Staging in an intercalation compound, with V₃, V₄, V₅, V₆ and μ

Each gallery of an infinite layered host is empty or full, n = 0 or 1, and full galleries must be at least 3 apart. The energy is the sum over i of w = V₃nᵢ₋₃nᵢ + V₄nᵢ₋₄nᵢ + V₅nᵢ₋₅nᵢ + V₆nᵢ₋₆nᵢ − μnᵢ. Bound the least energy per gallery, E₀, over all sequences, for (V₃, V₄, V₅, V₆, μ) = (−1, −3, 1, 2, 9), (6, 6, −2, 6, 27) and (2, −2, −3, 2, 2).

A sequence is a walk v → v′ on 13 states, the last six symbols, and w(x) is the cost of appending x, with × if that is forbidden. For any function u, u(v′) − u(v) telescopes, so E₀ ≥ min [w + u(v′) − u(v)] over all steps. Any cycle's mean cost is an upper bound, and the best u reaches the minimum mean cycle.

For (−1, −3, 1, 2, 9), no step is cheaper than appending 1 to 001000, so E₀ ≥ −3 − 9 = −12. Let fₖ(v) = min [w + fₖ₋₁(v′)], with f₀ = 0, be the least cost of k steps from v.

v | w(0) | w(1) | f₁ | f₂ | f₃ | f₄ | f₅ | f₆
000000 | 0 | −9 | −9 | −9 | −9 | −19 | −21 | −21
000001 | 0 | × | 0 | 0 | −10 | −12 | −12 | −18
000010 | 0 | × | 0 | −10 | −12 | −12 | −18 | −22
000100 | 0 | −10 | −10 | −12 | −12 | −18 | −22 | −24
001000 | 0 | −12 | −12 | −12 | −12 | −22 | −24 | −24
001001 | 0 | × | 0 | 0 | −8 | −12 | −12 | −16
010000 | 0 | −8 | −8 | −8 | −9 | −18 | −20 | −20
010001 | 0 | × | 0 | 0 | −10 | −12 | −12 | −18
010010 | 0 | × | 0 | −8 | −12 | −12 | −16 | −22
100000 | 0 | −7 | −7 | −9 | −9 | −17 | −19 | −21
100001 | 0 | × | 0 | 0 | −10 | −12 | −12 | −18
100010 | 0 | × | 0 | −10 | −12 | −12 | −18 | −22
100100 | 0 | −8 | −8 | −12 | −12 | −16 | −22 | −24

Cutting the walk into free pieces of k steps gives E₀ ≥ min fₖ/k = −12, −6, −4, −11/2, −24/5, −4. Karp's algorithm finds the cycle (0001001), which gives E₀ ≤ −22/7, leaving gaps of 282%, 91%, 27%, 75%, 53%, 27%. Gaps are relative to the full range of the energy per gallery, from the minimum to the maximum mean cycle, 22/7. Take u = min [fₖ + (22/7)k] over k = 0 to 6. Then no excess Δ = w + u(v′) − u(v) + 22/7 is negative:

v | u | Δ(0) | Δ(1)
000000 | −45/7 | 22/7 | 0
000001 | −4/7 | 0 | ×
000010 | −26/7 | 0 | ×
000100 | −48/7 | 4/7 | 0
001000 | −66/7 | 50/7 | 0
001001 | 0 | 0 | ×
010000 | −38/7 | 29/7 | 0
010001 | −4/7 | 0 | ×
010010 | −22/7 | 0 | ×
100000 | −31/7 | 8/7 | 0
100001 | −4/7 | 0 | ×
100010 | −26/7 | 0 | ×
100100 | −44/7 | 0 | 10/7

Δ vanishes along 001001 → 010010 → 100100 → 001000 → 010001 → 100010 → 000100 → 001001, which repeats (0001001), with spacings 4 and 3, so E₀ = (V₃ + V₄ − 2μ)/7 = −22/7. No other cycle ties. A cheapest fault, …(0001001) 00010001001 (0001001)…, pays 4/7 on 000100 → 001000. Now vary μ alone. As E₀ is concave, certificates at the crossings and limits (not shown) prove the whole table.

a ground state | E₀ | range
(0) | 0 | μ ≤ −3
(0001) | (−3 − μ)/4 | −3 ≤ μ ≤ 5
(0001001) | (−4 − 2μ)/7 | 5 ≤ μ ≤ 19
(001) | (1 − μ)/3 | μ ≥ 19

For (6, 6, −2, 6, 27), no step is cheaper than appending 1 to 010000, so E₀ ≥ −2 − 27 = −29.

v | w(0) | w(1) | f₁ | f₂ | f₃ | f₄ | f₅ | f₆ | f₇
000000 | 0 | −27 | −27 | −27 | −27 | −48 | −48 | −56 | −63
000001 | 0 | × | 0 | 0 | −21 | −21 | −29 | −36 | −42
000010 | 0 | × | 0 | −21 | −21 | −29 | −36 | −42 | −50
000100 | 0 | −21 | −21 | −21 | −29 | −36 | −42 | −50 | −51
001000 | 0 | −21 | −21 | −29 | −29 | −42 | −50 | −50 | −58
001001 | 0 | × | 0 | 0 | −15 | −21 | −29 | −30 | −42
010000 | 0 | −29 | −29 | −29 | −29 | −50 | −50 | −58 | −65
010001 | 0 | × | 0 | 0 | −21 | −21 | −29 | −36 | −42
010010 | 0 | × | 0 | −15 | −21 | −29 | −30 | −42 | −50
100000 | 0 | −21 | −21 | −27 | −27 | −42 | −48 | −50 | −57
100001 | 0 | × | 0 | 0 | −21 | −21 | −29 | −36 | −42
100010 | 0 | × | 0 | −21 | −21 | −29 | −36 | −42 | −50
100100 | 0 | −15 | −15 | −21 | −29 | −30 | −42 | −50 | −50

So E₀ ≥ min fₖ/k = −29, −29/2, −29/3, −25/2, −10, −29/3, −65/7. Karp's algorithm finds the cycle (00001001), which gives E₀ ≤ −25/4, leaving gaps of 364%, 132%, 55%, 100%, 60%, 55%, 49%. Gaps are relative to the full range, 25/4. Take u = min [fₖ + (25/4)k] over k = 0 to 7. Then no excess Δ = w + u(v′) − u(v) + 25/4 is negative:

v | u | Δ(0) | Δ(1)
000000 | −23 | 25/4 | 0
000001 | −9/4 | 0 | ×
000010 | −17/2 | 0 | ×
000100 | −59/4 | 9/4 | 0
001000 | −75/4 | 0 | 7/4
001001 | 0 | 0 | ×
010000 | −25 | 57/4 | 0
010001 | −9/4 | 0 | ×
010010 | −25/4 | 0 | ×
100000 | −17 | 1/4 | 0
100001 | −9/4 | 0 | ×
100010 | −17/2 | 0 | ×
100100 | −25/2 | 0 | 15/4

Δ vanishes along 001001 → 010010 → 100100 → 001000 → 010000 → 100001 → 000010 → 000100 → 001001, which repeats (00001001), with spacings 5 and 3, so E₀ = (V₃ + V₅ − 2μ)/8 = −25/4. No other cycle ties. A cheapest fault, …(00001001) 0001001 (00001001)…, pays 7/4 on 001000 → 010001. Now vary μ alone.

a ground state | E₀ | range
(0) | 0 | μ ≤ −2
(00001) | (−2 − μ)/5 | −2 ≤ μ ≤ 18
(00001001) | (2 − μ)/4 | 18 ≤ μ ≤ 34
(0001001) | (12 − 2μ)/7 | 34 ≤ μ ≤ 48
(001) | (12 − μ)/3 | μ ≥ 48

For (2, −2, −3, 2, 2), no step is cheaper than appending 1 to 010000, so E₀ ≥ −3 − 2 = −5.

v | w(0) | w(1) | f₁ | f₂ | f₃ | f₄
000000 | 0 | −2 | −2 | −2 | −2 | −2
000001 | 0 | × | 0 | 0 | 0 | −4
000010 | 0 | × | 0 | 0 | −4 | −5
000100 | 0 | 0 | 0 | −4 | −5 | −5
001000 | 0 | −4 | −4 | −5 | −5 | −5
001001 | 0 | × | 0 | 0 | 0 | −4
010000 | 0 | −5 | −5 | −5 | −5 | −5
010001 | 0 | × | 0 | 0 | 0 | −4
010010 | 0 | × | 0 | 0 | −4 | −5
100000 | 0 | 0 | 0 | −2 | −2 | −2
100001 | 0 | × | 0 | 0 | 0 | −4
100010 | 0 | × | 0 | 0 | −4 | −5
100100 | 0 | 2 | 0 | −4 | −5 | −5

So E₀ ≥ min fₖ/k = −5, −5/2, −5/3, −5/4. Karp's algorithm finds the cycle (0001), which gives E₀ ≤ −1, leaving gaps of 240%, 90%, 40%, 15%. Gaps are relative to the full range, 5/3. Take u = min [fₖ + k] over k = 0 to 4. Then no excess Δ = w + u(v′) − u(v) + 1 is negative:

v | u | Δ(0) | Δ(1)
000000 | −1 | 1 | 0
000001 | 0 | 0 | ×
000010 | −1 | 0 | ×
000100 | −2 | 0 | 3
001000 | −3 | 0 | 0
001001 | 0 | 0 | ×
010000 | −4 | 5 | 0
010001 | 0 | 0 | ×
010010 | −1 | 0 | ×
100000 | 0 | 0 | 1
100001 | 0 | 0 | ×
100010 | −1 | 0 | ×
100100 | −2 | 0 | 5

Δ vanishes along 010001 → 100010 → 000100 → 001000 → 010001, which repeats (0001), which is stage 4, so E₀ = (V₄ − μ)/4 = −1. Other cycles, such as (00001), have no excess either. In all, 8 steps on 7 states lie on such cycles. The largest eigenvalue of their adjacency matrix is the root 1.1673 of x⁵ − x − 1, whose logarithm, 0.155, is the residual entropy per gallery. Now vary μ alone.

a ground state | E₀ | range
(0) | 0 | μ ≤ −3
(00001) | (−3 − μ)/5 | −3 ≤ μ ≤ 2
(0001) | (−2 − μ)/4 | 2 ≤ μ ≤ 14
(0001001) | −2μ/7 | 14 ≤ μ ≤ 28
(001) | (4 − μ)/3 | μ ≥ 28